Weighted cluster bounds for the t–J model on the square lattice of columnar dimers at n = 2/3

Spin-½ electrons move on an infinite two-dimensional lattice with sites A and B in each cell, and the operators c are projected so that no site is doubly occupied. Each cell's bonds, with the far end's cell offset in brackets, are of three types:
  α (dimers): A–B, with t = 1, J = 0.2
  β (between dimers): B–A(1,0), with t = 0.8, J = 0.13
  γ (between dimers): A–A(0,1), B–B(0,1), with t = 0.8, J = 0.13
Each site has four bonds.

  H = Σ_bonds [−t T_ij + J(S_i·S_j − (1/4) n_i n_j)],

with T_ij = Σ_σ (c†_iσ c_jσ + h.c.), n_i = n_i↑ + n_i↓ and S_i the spin at i. There are n = 2/3 electrons per site, or 4/3 per cell, and e is the ground-state energy per site. How well do clusters of 2 to 10 sites bound e from below?

Bounds are rounded outwards (lower ones down, upper ones up). Unless stated otherwise, gaps and percentages come from the printed numbers.

Single bonds. Sharing each site's terms equally among its bonds writes H − μ Σ n_i, with μ = 2.7, as a sum of two-site operators h.
  α, 1 per cell: h = −T_12 + 0.2 S_1·S_2 − 0.05 n_1 n_2 − 0.675(n_1 + n_2). With N = 0 to 2 electrons the lowest levels are 0, −1.675 and −1.55.
  β, 1 per cell: h = −0.8 T_12 + 0.13 S_1·S_2 − 0.0325 n_1 n_2 − 0.675(n_1 + n_2). The levels are 0, −1.475 and −1.48.
  γ, 2 per cell: the same h as β.
A cell has ⟨Σ n_i⟩ = 4/3, so e ≥ [−1.675 − 1.48 + 2 × (−1.48) + 2.7 × 4/3]/2 = −1.2575.

Upper bounds come from trial states. Uncorrelated sites, filled at random, have energy −59/1800. A Fermi sea with one fixed spin direction on each site (a net spin of 0.33 per site) gives e ≤ −0.6411. Separate strips holding 7/8 of the bonds, in matrix-product states of bond dimension 120, give e ≤ −0.6691. A gap is the distance from a lower bound to −0.6691, relative to the energy −59/1800 + 0.6691 ≈ 0.6363 gained over the uncorrelated sites.

Anderson's clusters. Averaging a ground state over the lattice's symmetries keeps its energy and gives equivalent terms equal means. All sites are equivalent. So if a cluster operator h has the same total coefficient, for each type of term, as one cell of H − μ Σ n_i, then 2e − (4/3)μ = ⟨h⟩, which is at least the lowest level λ of h over all sectors of particle number and Sᶻ. Each bound has its own best μ, and a cluster's means refer to a mixture of the lowest states of h with the right density. Several clusters (I, II, …) may share h, and then their λ add. In equal sharing, each of them counts once for every symmetric copy that it has per cell. The table gives the lower bound on e when each total is shared equally, and when the shares are optimized. Sites are named by position, so B10 is site B of cell (1,0).
row | sites | shape | bonds | largest sector | equal weights | optimized | gap | seconds
(a) | A00 B00 A01; A00 B00 A10 | path; path | 1α 1γ; 1α 1β | 6 | −1.3588 | −1.2317 | 88% | <0.1
(b) | A00 B00 B01 A10 | star | 1α 1β 1γ | 12 | −1.1240 | −1.0625 | 62% | <0.1
(c) | A00 B00 A01 B01 A10 | 4-ring, one dangling site | 2α 1β 2γ | 30 | −1.0106 | −0.9780 | 49% | 0.1
(d) | B00 A01 B01 B02 A11 | star | 1α 1β 2γ | 30 | −0.9712 | −0.9302 | 41% | <0.1
(e) | A00 B00 A01 B01 A10 A11 | two 4-rings | 2α 2β 3γ | 90 | −0.9443 | −0.9225 | 40% | 0.1
(f) | A00 B00 A01 B01 B02 A11 | 4-ring, two dangling sites | 2α 1β 3γ | 90 | −1.0307 | −0.9270 | 41% | 0.3
(g) | A00 B00 A01 B01 A02 B02 A11 | two 4-rings, one dangling site | 3α 1β 4γ | 210 | −0.9615 | −0.8918 | 35% | 0.3
(h) | A00 B00 A01 B01 A10 B10 A11 B11 | three 4-rings | 4α 2β 4γ | 560 | −0.8980 | −0.8777 | 33% | 0.4
(i) | B01 A10 B10 A11 B11 A12 B12 A21 | two 4-rings, two dangling sites | 3α 2β 4γ | 560 | −0.9239 | −0.8678 | 31% | 0.5
(j) | A00 B00 A01 B01 A02 B02 A10 A11 A12 | four 4-rings | 3α 3β 6γ | 1680 | −0.8981 | −0.8579 | 30% | 2
(k) | A00 B00 A01 B01 A02 B02 B03 A11 A12 | three 4-rings, one dangling site | 3α 2β 6γ | 1680 | −0.9310 | −0.8507 | 29% | 6
(l) | A00 B00 A01 B01 A02 B02 A10 B10 A11 B11 | four 4-rings | 5α 2β 6γ | 4200 | −0.8966 | −0.8445 | 28% | 19
(m) | B00 A01 B01 A02 B02 B03 A10 A11 B11 A12 | three 4-rings, two dangling sites | 3α 3β 6γ | 4200 | −0.9144 | −0.8423 | 27% | 21
With equal weights (f), (g), (j), (k) and (m) each lose to some smaller cluster. Optimized, (g) with 7 sites beats every equal-weight row. At equal size, optimized (d) beats (c), (i) beats (h), (k) beats (j) and (m) beats (l) despite having fewer bonds.

Number the sites as listed, from 1. Row (a) has bonds α 12, γ 13 in I and α 12, β 23 in II. Its optimized weights, at μ = 0.98, round to
  h on I = −0.61 T_12 − 1.6 T_13 + 0.04 S_1·S_2 + 0.26 S_1·S_3 + 0.09 n_1 n_2 − 0.065 n_1 n_3 − 1.18 n_1 + 0.16 n_2 − 0.52 n_3.
  h on II = −0.39 T_12 − 0.8 T_23 + 0.16 S_1·S_2 + 0.13 S_2·S_3 − 0.14 n_1 n_2 − 0.0325 n_2 n_3 + 0.26 n_1 − 0.41 n_2 − 0.27 n_3.
With 0, 1, 2, … electrons the lowest levels are about 0.00, −2.567, −2.567, −1.71 on I; 0.00, −1.201, −1.203, −0.74 on II. The proved minima give e ≥ [−2.5671 − 1.2034 + 0.98 × 4/3]/2 ≥ −1.2320. A separate certificate, not shown, has less rounded coefficients, and its own minima over all particle numbers give −1.2317.

Row (d) has bonds α 23, β 35, γ 13 34. Its optimized weights, at μ = 0.94, round to
  h = −T_23 − 0.8 T_35 − 1.6(T_13 + T_34)/2 + 0.2 S_2·S_3 + 0.13 S_3·S_5 + 0.26(S_1·S_3 + S_3·S_4)/2 − 0.05 n_2 n_3 − 0.0325 n_3 n_5 − 0.065(n_1 n_3 + n_3 n_4)/2 − 0.28(n_1 + n_4)/2 − 0.21 n_2 − 1.25 n_3 − 0.14 n_5.
The levels are about 0.00, −2.50, −3.115, −3.114, −3.113, −2.25. The proved minimum gives e ≥ [−3.1150 + 0.94 × 4/3]/2 ≥ −0.9309. A separate certificate with less rounded coefficients gives −0.9302.

Row (e) has bonds α 12 34, β 25 46, γ 13 24 56. Its optimized weights, at μ = 1.03, round to
  h = −(T_12 + T_34)/2 − 0.8(T_25 + T_46)/2 − 0.44 T_13 − 0.82 T_24 − 0.34 T_56 + 0.2(S_1·S_2 + S_3·S_4)/2 + 0.13(S_2·S_5 + S_4·S_6)/2 − 0.03 S_1·S_3 + 0.32 S_2·S_4 − 0.03 S_5·S_6 − 0.05(n_1 n_2 + n_3 n_4)/2 − 0.0325(n_2 n_5 + n_4 n_6)/2 − 0.09 n_1 n_3 + 0.16 n_2 n_4 − 0.135 n_5 n_6 − 0.45(n_1 + n_3)/2 − 1.47(n_2 + n_4)/2 − 0.14(n_5 + n_6)/2.
The levels are about 0.00, −1.87, −2.85, −3.215, −3.218, −2.99, −2.48. The proved minimum gives e ≥ [−3.2184 + 1.03 × 4/3]/2 ≥ −0.9226. Keeping more decimals of the minimum gives −0.9225.

Row (j) has bonds α 12 34 56, β 27 48 69, γ 13 24 35 46 78 89. In its certificate, at μ = 1.02, h is the sum over rows of the coefficient times the average of the operators.
operators | equal share | mean at equal shares (uncertified) | optimized coefficient, rounded
T_ij on α bonds, total −1:
  T_12, T_56 | 2/3 | 0.57 | −0.47
  T_34 | 1/3 | 0.52 | −0.53
T_ij on β bonds, total −0.8:
  T_27, T_69 | 2/3 | 0.50 | −0.39
  T_48 | 1/3 | 0.45 | −0.41
T_ij on γ bonds, total −1.6:
  T_13, T_35 | 1/3 | 0.48 | −0.43
  T_24, T_46 | 1/3 | 0.43 | −0.88
  T_78, T_89 | 1/3 | 0.48 | −0.29
S_i·S_j on α bonds, total 0.2:
  S_1·S_2, S_5·S_6 | 2/3 | −0.13 | 0.04
  S_3·S_4 | 1/3 | −0.06 | 0.16
n_i n_j on α bonds, total −0.05:
  n_1 n_2, n_5 n_6 | 2/3 | 0.36 | −0.18
  n_3 n_4 | 1/3 | 0.32 | 0.13
S_i·S_j on β bonds, total 0.13:
  S_2·S_7, S_6·S_9 | 2/3 | −0.12 | 0
  S_4·S_8 | 1/3 | −0.04 | 0.13
n_i n_j on β bonds, total −0.0325:
  n_2 n_7, n_6 n_9 | 2/3 | 0.39 | −0.2125
  n_4 n_8 | 1/3 | 0.35 | 0.18
S_i·S_j on γ bonds, total 0.26:
  S_1·S_3, S_3·S_5 | 1/3 | −0.13 | −0.01
  S_2·S_4, S_4·S_6 | 1/3 | −0.05 | 0.34
  S_7·S_8, S_8·S_9 | 1/3 | −0.17 | −0.07
n_i n_j on γ bonds, total −0.065:
  n_1 n_3, n_3 n_5 | 1/3 | 0.39 | −0.135
  n_2 n_4, n_4 n_6 | 1/3 | 0.33 | 0.23
  n_7 n_8, n_8 n_9 | 1/3 | 0.43 | −0.16
n_i, total −2.04:
  n_1, n_5 | 2/9 | 0.70 | −0.02
  n_2, n_6 | 2/9 | 0.62 | −0.45
  n_3 | 1/9 | 0.63 | −0.34
  n_4 | 1/9 | 0.60 | −1.08
  n_7, n_9 | 2/9 | 0.74 | 0.09
  n_8 | 1/9 | 0.65 | −0.24
The levels are about 0.00, −1.70, −2.40, −2.69, −2.94, −3.036, −3.076, −3.00, −2.87, −2.45. The proved minimum gives e ≥ [−3.0757 + 1.02 × 4/3]/2 ≥ −0.8579. Equal weights let ⟨n_7⟩ exceed ⟨n_4⟩ by 0.14, and the optimum brings both to about 0.67.

Reweighting (j) gains 0.0402, or 18% of its gap at equal weights. By the unrounded bounds of separate runs, reweighting only S_i·S_j gives 30% of that gain, only n_i gives 22%, only T_ij gives 7% and only n_i n_j gives 7%. Reweighting all but S_i·S_j gives 81%, all but n_i gives 84%, all but T_ij gives 75% and all but n_i n_j gives 98%.

The gap 0.1888 of (j) splits among the terms of H by the difference of their uncertified means:
term | coefficient per site | mean in the bound | in the best trial state | part of the gap
T_ij on α bonds | −0.5 | 0.497 | 0.489 | 0.004
T_ij on β bonds | −0.4 | 0.482 | 0.189 | 0.117
T_ij on γ bonds | −0.8 | 0.450 | 0.377 | 0.058
S_i·S_j on β bonds | 0.065 | −0.091 | −0.043 | 0.003
S_i·S_j on γ bonds | 0.13 | −0.102 | −0.049 | 0.007
Four smaller terms, not listed, make up −0.0003.

Result: −0.8423 ≤ e ≤ −0.6691, a gap of 27%. The lower bound comes from row (m), by a separate certificate that is not shown. The best mean-field energy found, −0.6411, is too high by 0.0280 to 0.2012.